Temple's bound for an electron and 4 charges in a centred triangle

Centre 1 (charge 3) is at (0,0,0); centres 2–4 (charge −0.5) are at height z = 0, 3 from the z axis, at azimuths 0°, 120° and 240°. They are held fixed. An electron in ℝ³, at distances r₁, …, r₄ from them, has H = −½Δ − 3/r₁ + 0.5/r₂ + 0.5/r₃ + 0.5/r₄ in atomic units. We enclose its ground energy E from a trial function's mean ⟨H⟩ and variance σ².

Bounds are rounded outwards (lower ones down, upper ones up), and gaps come from the printed numbers. Each basis's ⟨H⟩ and Eckart's numerator are rounded up, and ρ and Eckart's denominator down.

The point group D₃h makes the sites within {2–4} equivalent. The distances, which the sums use unrounded, are
site | to 1 | to 2 | to 3 | to 4 | others' charge/distance, summed | ⟨H⟩ in its 1s orbital
1 | 0 | 3 | 3 | 3 | −0.500 | −4.00
2 | 3 | 0 | 5.20 | 5.20 | 0.808 | –

The ground state has no node, so the group leaves it unchanged, and all trial functions below are invariant too. If ρ is at most the next level of that symmetry, then ⟨(H−E)(H−ρ)⟩ ≥ 0, so E ≥ ⟨H⟩ − σ²/(ρ − ⟨H⟩) once ⟨H⟩ < ρ. Birman–Schwinger with N Sturmian shells on each of the 4 sites and a bounded tail certifies these floors under the first three such levels:
N | lowest | second | third | time
2 | −4.50 | −0.960 | −0.501 | 20 ms
4 | −4.48 | −0.725 | −0.275 | 30 ms
6 | −4.30 | −0.716 | −0.213 | 30 ms
8 | −4.18 | −0.704 | −0.210 | 60 ms
12 | −4.08 | −0.681 | −0.208 | 0.3 s
16 | −4.040 | −0.6668 | −0.2055 | 1.6 s
So take ρ = −0.667.

As a first trial function u, add up
2e^(−0.8r₁²) + 10e^(−4r₁²) + 8e^(−25r₁²).
With T = −½Δ and V = T − H, normalized u has ⟨T⟩ = 4.67, ⟨V⟩ = 8.62, ‖Tu‖² = 77.6, 2⟨Tu,Vu⟩ = 190.1 and ⟨V²⟩ = 148.5. So ⟨H⟩ is in [−3.95, −3.94] and σ² = ‖Hu‖² − ⟨H⟩² ≈ 77.6 − 190.1 + 148.5 − 15.5, from unrounded integrals, is at most 20.6, which gives E ≥ −3.95 − 20.6/3.273 ≥ −10.3.

Now give each site Gaussians with exponents 0.2×2.5ʲ, j = 0–31 for s, 1–10 for p, 1–6 for d and 2–4 for f, and keep their combinations of that symmetry; the interval integrals take 4.4 s. Temple uses the Ritz vector, and Lehmann's bound is Temple's maximized over the basis, which grows in j or in angular momentum, whichever gives the smaller σ². The split is the percentage of σ² within 0.04 of a site, from 0.04 to 0.4, and beyond 0.4 (uncertified).
basis | size | ⟨H⟩ | σ² ≤ | split | Temple | Lehmann | its gap/(−E)
s, j≤3 | 8 | −3.565 | 20.1 | 38/54/8 | −10.51 | −4.30 | 18%
s, j≤6 | 14 | −3.986 | 15.2 | 87/13/<1 | −8.57 | −4.29 | 7.6%
s, j≤10 | 22 | −3.999 | 3.06 | 99/1/<1 | −4.92 | −4.23 | 5.8%
s, j≤15 | 32 | −3.9999 | 0.321 | 100/<1/<1 | −4.097 | −4.072 | 1.8%
s, j≤20 | 42 | −3.99999 | 0.0329 | 99/<1/1 | −4.0099 | −4.0094 | 0.24%
s, j≤25 | 52 | −3.99999 | 0.00360 | 92/1/7 | −4.0011 | −4.0011 | 0.028%
s, j≤31 | 64 | −3.999993 | 0.000519 | 43/8/49 | −4.00015 | −4.00014 | 0.0037%
sp, j≤31 | 74 | −3.999996 | 0.000507 | 44/8/48 | −4.00015 | −4.00014 | 0.0036%
spd, j≤31 | 92 | −4.000002 | 0.000480 | 47/9/44 | −4.00015 | −4.00014 | 0.0034%
spdf, j≤31 | 101 | −4.000003 | 0.000462 | 49/8/43 | −4.00015 | −4.00014 | 0.0034%
In the last row Temple's bound is 0.000462/3.33 ≈ 0.00014 under ⟨H⟩, and beats the Sturmian floor −4.040.

Raising the top exponent from 186265 to 1.8×10⁷ divides σ² by 9.8 and lifts Temple's bound by 0.087, while the unrounded ⟨H⟩ moves by 6×10⁻⁸. A missing cusp costs variance in proportion to (charge × ψ)² at the site. The best ψ has |ψ| = 2.9 at {1} and |ψ| = 0.00025 at {2–4}, which, counting every site, predicts shares of 100% and <1%; within 0.04 of the sites, the row s, j≤15 has 100% and <1%. In the row s, j≤3, Lehmann's vector cuts Temple's error, measured from −4.000003, 22-fold although only 14% of it is the wanted state; 86% is the last row's second Ritz state, at −0.635.

Leaving out some of the 101 functions moves the two unrounded bounds as follows:
left out | ⟨H⟩ rises by | Lehmann falls by
j>10 | 6.1×10⁻⁵ | 0.21
exponents up to 0.5 | 0.0046 | 0.00097
p | 5.7×10⁻⁷ | 8.2×10⁻⁷
d | 6.5×10⁻⁶ | 5.2×10⁻⁶
f | 8.6×10⁻⁷ | 1.8×10⁻⁶
those on {1} | 3.2 | 10
those on {2–4} | 1.2×10⁻⁶ | 1.7×10⁻⁶

With ρ = −0.96 from N = 2, Temple's last gap would be 0.00015 in place of 0.00014. Lehmann's method with two levels under ρ = −0.206 gives E ≥ −4.00012. Its floor for the second level of this symmetry, with the second Ritz value, puts that level in [−0.6442, −0.6351], which is [3.3558, 3.3651] above E. By Eckart's inequality, at most (⟨H⟩ − E)/(ρ − E) ≤ 0.00012/3.33 ≤ 3.7×10⁻⁵ of the last Ritz vector's squared norm lies outside the true state. Altogether −4.00012 ≤ E ≤ −4.000003.